# A lower bound from local energies: the π electrons of peroxynitrous acid

Peroxynitrous acid (HNO₃, SMILES OON=O, with its heavy atoms numbered from the left). Bond lengths in Å: N–O4 1.18. We keep 6 electrons in 4 atom-centred combinations of RHF/cc-pVDZ orbitals, and freeze the other 26. They are 1 = p(O1), 2 = p(O2), 3 = p(N), 4 = p(O4). Only the Coulomb integrals (pp|qq) are kept, and the mean field of the others is included in h. Off-diagonal elements of h that are smaller than 30 millihartree are dropped.

H = Σ h_pq E_pq + ½ Σ (pq|rs) (E_pq E_rs − δ_qr E_ps), where E_pq = a†_p↑ a_q↑ + a†_p↓ a_q↓. It is defined by these rounded integrals, in units of 10 millihartree, with h_pq = h_qp and (pq|rs) = (qp|rs) = (rs|pq). Any others are zero.
h11 = −234, h22 = −258, h33 = −218, h44 = −202, h12 = −6, h23 = −16, h34 = −17
(11|11) = 79, (11|22) = 31, (11|33) = 21, (11|44) = 18, (22|22) = 83, (22|33) = 39, (22|44) = 24, (33|33) = 77, (33|44) = 40, (44|44) = 81

Proved bounds are rounded outwards, and the gaps between them come from the printed numbers. Means, estimates and other approximate numbers below are rounded one at a time, so a list of them can miss its exact total in the last digit, and one that shows as zero may just be small. The bounds and gains that are used to compare choices come from unrounded coefficients, so a proof with rounded ones can differ from them. Choices that are combined are tuned again together, so their gains do not simply add.

The aim is to bound the lowest energy E with three up and three down electrons from below, using only a guess at the sizes of the ground state's amplitudes.

## A trial state

For an upper bound use a Gutzwiller state ψ. Start from the determinant with these molecular orbitals, given as unnormalized combinations of orbitals 1 to 4:
two electrons in each of (0, 0, 9, 20), (20, 0, −1, 0) and (0, 10, 2, −1)
Expand it in occupations of the original orbitals, and multiply each term by g_p for every doubly occupied p, with g = (1, 0.55, 0.9, 0.4).
Let z1 be the number of electrons in orbital 1 minus one, m1 its up electrons minus its down electrons, and so on. Summing exactly over the determinants of ψ gives, after rounding,
⟨z⟩ ≈ (1.00, 0.82, −0.08, 0.26)
⟨z²⟩ ≈ (1.00, 0.82, 0.36, 0.35)
The off-diagonal elements of h contribute −41.674 to its energy and the rest of H −861.238, both rounded up, so E ≤ −902.91.

## One square for each pair of determinants

Choose any positive number u_I for each determinant I. If H connects I and J by the element t, take the vector v = u_J |I⟩ ± u_I |J⟩, with the sign of t. The nonnegative operator |t| v v†/(u_I u_J) has that same element, and has |t| u_J/u_I and |t| u_I/u_J on its diagonal. Subtracting one of these for every such pair leaves a diagonal operator, with the values
e_I = H_II − Σ_J |H_IJ| u_J/u_I, summed over J ≠ I.
So E is at least the lowest of these local energies, which is Barta's inequality. The off-diagonal elements of H are the h_pq, for an electron that moves between p and q. Measure the local energies from −874, the lowest H_II, and write a determinant by what each orbital holds.

Taking every u = 1 gives Gershgorin's bound.

The lowest local energies are those of these determinants, and of any with the same sum:
|22↑↓⟩: 0 − 2·17 − 16 = −50
|2202⟩: 21 − 2·17 − 2·16 = −45
|2↑↓2⟩: 29 − 2·16 − 17 − 6 = −26
So E ≥ −874 − 50 = −924. The mean local energy, weighted by u², is about 14.63.
That mean is the energy of u itself when the signs are ignored, so no choice of u can give a bound above it.

## Improving the guess

Raising u for a determinant raises its own local energy and lowers its neighbours'. So u should grow where the local energy is lowest. Take u to be a product of factors g^f, like a Jastrow factor, where each f is a simple function of the occupations. These are the families to try:
- each orbital's charge: z1, z2, z3, z4
- Gutzwiller factors: z1², z2², z3², z4²
- spins across the strong hops: m1 m2, m2 m3, m3 m4
- charges across the strong hops: z1 z2, z2 z3, z3 z4
- both ends of a strong hop charged: z1² z2², z2² z3², z3² z4²
- other pairs of charges: z1 z3, z1 z4, z2 z4
A family is promising if it accounts for much of the variation in the local energy. So each round shows the share of its variance, weighted by u², that a least-squares fit gains from the family. But the bound depends only on the lowest local energies, so a family helps only if it tells those determinants from their neighbours. The last column is the lowest local energy with that family added, when all the g are tuned to make it highest (computed, not proved). We take the best by that column, for up to four rounds. After each choice we tune the g with a preference for values near 1, round them, and then adjust them in steps of 0.01 to raise the bound. That preference, as well as the rounding, can leave the bound below the value in the table.

## Round 1

| family | share of the variance | lowest local energy |
| --- | --- | --- |
| each orbital's charge | 82% | −39.6 |
| Gutzwiller factors | 52% | −37.0 |
| spins across the strong hops | 39% | −43.0 |
| charges across the strong hops | 71% | −34.6 |
| both ends of a strong hop charged | 51% | −39.9 |
| other pairs of charges | 27% | −40.7 |

Take charges across the strong hops. Tuning, rounding and adjusting the g gives
u = 2.13^(z1 z2) · 0.9^(z2 z3) · 1.26^(z3 z4)

The lowest local energies are those of these determinants, and of any with the same sum, where the ratios are shown rounded:
|22↑↓⟩: 0 − 17·0.8818 − 17·0.7143 − 16·0.4695 ≈ −34.65
|2202⟩: 21 − 34·1.1340 − 32·0.5324 ≈ −34.59
|2↑↓2⟩: 29 − 16·1.8783 − 23·1.0000 − 16·0.6573 ≈ −34.57
So E ≥ −874 − 34.65 = −908.65. The mean local energy, weighted by u², is about −7.37.

## Round 2

| family | share of the variance | lowest local energy |
| --- | --- | --- |
| each orbital's charge | 37% | −30.1 |
| Gutzwiller factors | 47% | −29.0 |
| spins across the strong hops | 36% | −31.0 |
| both ends of a strong hop charged | 44% | −30.3 |
| other pairs of charges | 38% | −29.6 |

Take Gutzwiller factors. Tuning, rounding and adjusting the g gives
u = 2.29^(z1 z2) · 0.65^(z2 z3) · 0.74^(z3 z4) · 2.16^(z1²) · 0.72^(z2²) · 0.66^(z3²) · 0.69^(z4²)

The lowest local energies are those of these determinants, and of any with the same sum, where the ratios are shown rounded:
|22↑↓⟩: 0 − 17·0.9468 − 17·0.4000 − 16·0.4003 ≈ −29.30
|2202⟩: 21 − 34·1.05621 − 32·0.44201 ≈ −29.06
|2↑↓2⟩: 29 − 16·2.262 − 17·0.957 − 16·0.236 − 6·0.333 ≈ −29.24
So E ≥ −874 − 29.31 = −903.31. The mean local energy, weighted by u², is about −28.25.

## Round 3

| family | share of the variance | lowest local energy |
| --- | --- | --- |
| each orbital's charge | 18% | −29.0 |
| spins across the strong hops | 0% | −29.0 |
| both ends of a strong hop charged | 0% | −29.0 |
| other pairs of charges | 18% | −29.0 |

None of these beats the previous table's best by more than 2 millihartree, so stop.

## Where the slack is

The bound is about 0.40 below the upper bound. In ψ the squares account for 0.17 of that, and local energies above the lowest for 0.23. A perfect u would make all the local energies equal, and give about −902.96 (computed, not proved), which is the lowest energy if every off-diagonal element of H is made negative. That is E itself, to these digits, so the fermions' signs cost nothing here.

## Result

So −903.31 ≤ E ≤ −902.91 is proved for this Hamiltonian. The window is 0.40 wide (about 4.0 millihartree). Diagonalizing in floating point gives E ≈ −902.96, which isn't part of the proof.

# The same method for the π electrons of peroxynitrous acid with its O2–N bond stretched to 1.40 Å

Peroxynitrous acid (HNO₃, SMILES OON=O, with its heavy atoms numbered from the left), with its O2–N bond stretched from 1.21 to 1.40 Å. Bond lengths in Å: N–O4 1.18. We keep 6 electrons in 4 atom-centred combinations of RHF/cc-pVDZ orbitals, and freeze the other 26. They are 1 = p(O1), 2 = p(O2), 3 = p(N), 4 = p(O4). Only the Coulomb integrals (pp|qq) are kept, and the mean field of the others is included in h. Off-diagonal elements of h that are smaller than 30 millihartree are dropped.

H = Σ h_pq E_pq + ½ Σ (pq|rs) (E_pq E_rs − δ_qr E_ps), where E_pq = a†_p↑ a_q↑ + a†_p↓ a_q↓. It is defined by these rounded integrals, in units of 10 millihartree, with h_pq = h_qp and (pq|rs) = (qp|rs) = (rs|pq). Any others are zero.
h11 = −231, h22 = −250, h33 = −207, h44 = −197, h12 = −6, h23 = −11, h34 = −17
(11|11) = 79, (11|22) = 31, (11|33) = 19, (11|44) = 17, (22|22) = 81, (22|33) = 34, (22|44) = 22, (33|33) = 76, (33|44) = 40, (44|44) = 82

The aim is to bound the lowest energy E with three up and three down electrons from below, using only a guess at the sizes of the ground state's amplitudes.

## A trial state

For an upper bound use a Gutzwiller state ψ. Start from the determinant with these molecular orbitals, given as unnormalized combinations of orbitals 1 to 4:
two electrons in each of (0, 0, 1, 2), (50, 0, −1, 1) and (0, 25, 3, −2)
Expand it in occupations of the original orbitals, and multiply each term by g_p for every doubly occupied p, with g = (1, 0.55, 0.9, 0.4).
Summing exactly over the determinants of ψ gives, after rounding,
⟨z⟩ ≈ (1.00, 0.92, −0.10, 0.18)
⟨z²⟩ ≈ (1.00, 0.92, 0.32, 0.31)
The off-diagonal elements of h contribute −35.435 to its energy and the rest of H −846.866, both rounded up, so E ≤ −882.30.

## One square for each pair of determinants

The off-diagonal elements of H are the h_pq, for an electron that moves between p and q. Measure the local energies from −858, the lowest H_II, and write a determinant by what each orbital holds.

Taking every u = 1 gives Gershgorin's bound.

The lowest local energies are those of these determinants, and of any with the same sum:
|22↑↓⟩: 0 − 2·17 − 11 = −45
|2202⟩: 24 − 2·17 − 2·11 = −32
|2↑↓2⟩: 32 − 2·11 − 17 − 6 = −13
So E ≥ −858 − 45 = −903. The mean local energy, weighted by u², is about 21.75.

## Improving the guess

Take u to be a product of factors g^f, like a Jastrow factor, where each f is a simple function of the occupations. These are the families to try:
- each orbital's charge: z1, z2, z3, z4
- Gutzwiller factors: z1², z2², z3², z4²
- spins across the strong hops: m1 m2, m2 m3, m3 m4
- charges across the strong hops: z1 z2, z2 z3, z3 z4
- both ends of a strong hop charged: z1² z2², z2² z3², z3² z4²
- other pairs of charges: z1 z3, z1 z4, z2 z4
The last column is the lowest local energy with that family added, when all the g are tuned to make it highest (computed, not proved).

## Round 1

| family | share of the variance | lowest local energy |
| --- | --- | --- |
| each orbital's charge | 81% | −36.5 |
| Gutzwiller factors | 53% | −30.2 |
| spins across the strong hops | 40% | −34.8 |
| charges across the strong hops | 71% | −25.7 |
| both ends of a strong hop charged | 54% | −31.4 |
| other pairs of charges | 20% | −37.6 |

Take charges across the strong hops. Tuning, rounding and adjusting the g gives
u = 2.7^(z1 z2) · 0.71^(z2 z3) · 1.66^(z3 z4)

The lowest local energies are those of these determinants, and of any with the same sum, where the ratios are shown rounded:
|22↑↓⟩: 0 − 17·0.8485 − 17·0.4277 − 11·0.3704 ≈ −25.77
|2202⟩: 24 − 34·1.1786 − 22·0.4365 ≈ −25.68
|2↑↓2⟩: 32 − 11·2.2909 − 23·1.0000 − 11·0.8659 ≈ −25.72
So E ≥ −858 − 25.77 = −883.77. The mean local energy, weighted by u², is about −0.70.

## Round 2

| family | share of the variance | lowest local energy |
| --- | --- | --- |
| each orbital's charge | 23% | −24.6 |
| Gutzwiller factors | 27% | −24.3 |
| spins across the strong hops | 22% | −25.1 |
| both ends of a strong hop charged | 26% | −24.7 |
| other pairs of charges | 22% | −24.7 |

Take Gutzwiller factors. Tuning, rounding and adjusting the g gives
u = 2.65^(z1 z2) · 0.73^(z2 z3) · 0.71^(z3 z4) · 1.78^(z1²) · 0.88^(z2²) · 0.67^(z3²) · 0.64^(z4²)

The lowest local energies are those of these determinants, and of any with the same sum, where the ratios are shown rounded:
|22↑↓⟩: 0 − 17·0.8273 − 17·0.4409 − 11·0.2873 ≈ −24.72
|2202⟩: 24 − 34·1.2087 − 22·0.3317 ≈ −24.39
|2↑2↓⟩: 32 − 11·3.481 − 17·0.955 − 6·0.361 ≈ −24.69
So E ≥ −858 − 24.72 = −882.72. The mean local energy, weighted by u², is about −23.50.

## Round 3

| family | share of the variance | lowest local energy |
| --- | --- | --- |
| each orbital's charge | 7% | −24.3 |
| spins across the strong hops | 0% | −24.3 |
| both ends of a strong hop charged | 0% | −24.3 |
| other pairs of charges | 7% | −24.3 |

None of these beats the previous table's best by more than 2 millihartree, so stop.

## Where the slack is

The bound is about 0.42 below the upper bound. In ψ the squares account for 0.18 of that, and local energies above the lowest for 0.23. Rounding accounts for the remaining 0.01. A perfect u would make all the local energies equal, and give about −882.33 (computed, not proved), which is the lowest energy if every off-diagonal element of H is made negative. That is E itself, to these digits, so the fermions' signs cost nothing here.

## Result

So −882.72 ≤ E ≤ −882.30 is proved for this Hamiltonian. The window is 0.42 wide (about 4.2 millihartree). Diagonalizing in floating point gives E ≈ −882.33, which isn't part of the proof.

# The same method for the out-of-plane π electrons of peroxynitrous acid with its O2–N bond stretched to 2.65 Å

Peroxynitrous acid (HNO₃, SMILES OON=O, with its heavy atoms numbered from the left), with its O2–N bond stretched from 1.21 to 2.65 Å. Bond lengths in Å: N–O4 1.18. We keep 6 electrons in 4 atom-centred combinations of RHF/cc-pVDZ orbitals, and freeze the other 26. They are 1 = p(O1), 2 = p(O2), 3 = p(N), 4 = p(O4). Only the Coulomb integrals (pp|qq) are kept, and the mean field of the others is included in h. Off-diagonal elements of h that are smaller than 30 millihartree are dropped.

H = Σ h_pq E_pq + ½ Σ (pq|rs) (E_pq E_rs − δ_qr E_ps), where E_pq = a†_p↑ a_q↑ + a†_p↓ a_q↓. It is defined by these rounded integrals, in units of 10 millihartree, with h_pq = h_qp and (pq|rs) = (qp|rs) = (rs|pq). Any others are zero.
h11 = −211, h22 = −217, h33 = −173, h44 = −188, h12 = −7, h34 = −17
(11|11) = 78, (11|22) = 31, (11|33) = 14, (11|44) = 12, (22|22) = 79, (22|33) = 19, (22|44) = 15, (33|33) = 76, (33|44) = 40, (44|44) = 83

The aim is to bound the lowest energy E with three up and three down electrons from below, using only a guess at the sizes of the ground state's amplitudes.

## A trial state

For an upper bound use a Gutzwiller state ψ. Start from the determinant with these molecular orbitals, given as unnormalized combinations of orbitals 1 to 4:
two electrons in each of (0, 0, 7, 10), (1, 0, 0, 0) and (0, 1, 0, 0)
Expand it in occupations of the original orbitals, and multiply each term by g_p for every doubly occupied p, with g = (1, 1, 0.6, 0.6).
Summing exactly over the determinants of ψ gives, after rounding,
⟨z⟩ ≈ (1.00, 1.00, −0.19, 0.19)
⟨z²⟩ ≈ (1.00, 1.00, 0.31, 0.31)
The off-diagonal elements of h contribute −29.83 to its energy and the rest of H −768.14, both rounded up, so E ≤ −797.97.

## One square for each pair of determinants

The off-diagonal elements of H are the h_pq, for an electron that moves between p and q. Measure the local energies from −776, the lowest H_II, and write a determinant by what each orbital holds.

Taking every u = 1 gives Gershgorin's bound.

The lowest local energies are those of these determinants, and of any with the same sum:
|22↑↓⟩: 0 − 2·17 = −34
|2202⟩: 16 − 2·17 = −18
|2↑↓2⟩: 16 − 17 − 7 = −8
So E ≥ −776 − 34 = −810. The mean local energy, weighted by u², is about 24.63.

## Improving the guess

Take u to be a product of factors g^f, like a Jastrow factor, where each f is a simple function of the occupations. These are the families to try:
- each orbital's charge: z1, z2, z3, z4
- Gutzwiller factors: z1², z2², z3², z4²
- spins across the strong hops: m1 m2, m3 m4
- charges across the strong hops: z1 z2, z3 z4
- both ends of a strong hop charged: z1² z2², z3² z4²
- other pairs of charges: z1 z3, z1 z4, z2 z3, z2 z4
The last column is the lowest local energy with that family added, when all the g are tuned to make it highest (computed, not proved).

## Round 1

| family | share of the variance | lowest local energy |
| --- | --- | --- |
| each orbital's charge | 74% | −34.0 |
| Gutzwiller factors | 57% | −26.9 |
| spins across the strong hops | 32% | −26.9 |
| charges across the strong hops | 63% | −26.9 |
| both ends of a strong hop charged | 57% | −26.9 |
| other pairs of charges | 22% | −34.0 |

Take Gutzwiller factors. Tuning, rounding and adjusting the g gives
u = 0.89^(z3²) · 0.89^(z4²)

The lowest local energies are those of these determinants, and of any with the same sum, where the ratios are shown rounded:
|22↑↓⟩: 0 − 34·0.7921 ≈ −26.93
|2202⟩: 16 − 34·1.26247 ≈ −26.92
|2↑↓2⟩: 16 − 24·1.00 ≈ −8.00
So E ≥ −776 − 26.94 = −802.94. The mean local energy, weighted by u², is about 18.96.

## Round 2

| family | share of the variance | lowest local energy |
| --- | --- | --- |
| each orbital's charge | 42% | −22.0 |
| spins across the strong hops | 4% | −26.9 |
| charges across the strong hops | 44% | −26.9 |
| both ends of a strong hop charged | 4% | −26.9 |
| other pairs of charges | 7% | −22.0 |

Take each orbital's charge. Tuning, rounding and adjusting the g gives
u = 0.78^(z3²) · 0.77^(z4²) · 0.82^(z3) · 1.22^(z4)

The lowest local energies are those of these determinants, and of any with the same sum, where the ratios are shown rounded:
|22↑↓⟩: 0 − 17·0.8936 − 17·0.4037 ≈ −22.05
|2202⟩: 16 − 34·1.119 ≈ −22.05
|2220⟩: 63 − 34·2.477 ≈ −21.22
So E ≥ −776 − 22.06 = −798.06. The mean local energy, weighted by u², is about 9.99.

## Round 3

| family | share of the variance | lowest local energy |
| --- | --- | --- |
| spins across the strong hops | 6% | −22.0 |
| charges across the strong hops | 6% | −22.0 |
| both ends of a strong hop charged | 6% | −22.0 |
| other pairs of charges | 6% | −22.0 |

None of these beats the previous table's best by more than 2 millihartree, so stop.

## Where the slack is

The bound is about 0.09 below the upper bound. In ψ the squares account for 0.03 of that, and local energies above the lowest for 0.06. A perfect u would give about −798.01 (computed, not proved), which is the lowest energy if every off-diagonal element of H is made negative. That is E itself, to these digits, so the fermions' signs cost nothing here.

## Result

So −798.06 ≤ E ≤ −797.97 is proved for this Hamiltonian. The window is 0.09 wide (about 0.90 millihartree). Diagonalizing in floating point gives E ≈ −798.01, which isn't part of the proof.